Testing whether energies add for a sech-type well in two-dimensional hyperbolic space

A particle in two-dimensional hyperbolic space of curvature −1 has H = −∇² + V with V = −10 sech²r − 4 sech⁴r (ħ²/2m = 1), where r is the distance from a fixed point. E₀ is its lowest energy. The ground state has no node, so work among radial states. Here ∇²ψ = ψ″ + ψ′ coth r, with weight sinh r. Put y = sech²r ∈ (0, 1], so that y′ = −2y tanh r, tanh²r = 1 − y and V = −10y − 4y². Let e₁ and e₂ be the corresponding energies with V replaced by V₁ = −4y² and by V₂ = −10y. Prove or refute the claim E₀ ≥ e₁ + e₂.

Bounds are rounded outwards (lower ones down, upper ones up). Percentages and bounds on e₁ + e₂ come from the rounded numbers as printed.

Adding the two Hamiltonians counts the kinetic energy twice, so the claim is not automatic. For real W(r), integrating ‖ψ′ + Wψ‖² by parts gives H = A†A + U, with A = d/dr + W and U = V + div W − W², where div W = W′ + W coth r. As A†A ≥ 0, H ≥ inf U, and a number lies under U if the difference can be written with no negative term.

For V₁. With W = a tanh r, U = a − a² + (a² + a)y − 4y², and inf U is largest near a = 1.56. For W = (19/12) tanh r,
  div W = 19/12 + 19y/12 and W² = 361/144 − 361y/144
  U = −133/144 + 589y/144 − 4y²
  U + 37/40 = 1/720 + 589y/144 − 4y² = y(589/144 − 4y) + 1/720 ≥ 0
so e₁ ≥ −37/40 > −0.93.

For V₂. With W = a tanh r, U = a − a² + (a² + a − 10)y, and inf U is largest near a = 2.70. For W = (27/10) tanh r,
  div W = 27/10 + 27y/10 and W² = 729/100 − 729y/100
  U = −459/100 − y/100
  U + 23/5 = 1/100 − y/100 = (1/100)(1 − y) ≥ 0
so e₂ ≥ −23/5 = −4.6.

For V. The state ψ = (sech r)^a has ⟨yⁿ⁺¹⟩/⟨yⁿ⟩ = (2a + 2n − 1)/(2a + 2n + 1), and kinetic energy 2a²/(2a + 1). So ⟨H⟩ = 2a²/(2a + 1) − 10(2a − 1)/(2a + 1) − 4(2a − 1)/(2a + 3), which has a minimum near a = 3.41, and a = 3 gives E₀ ≤ 18/7 − 50/7 − 20/9 = −428/63 < −6.79.

So E₀ ≤ −6.79 < −5.53 ≤ e₁ + e₂, and the claim is false. Numerically (uncertified) e₁ ≈ −0.225, e₂ ≈ −4.597 and E₀ ≈ −6.841, so the sum is off by 28% of the binding energy (7.09 below the continuum at 1/4).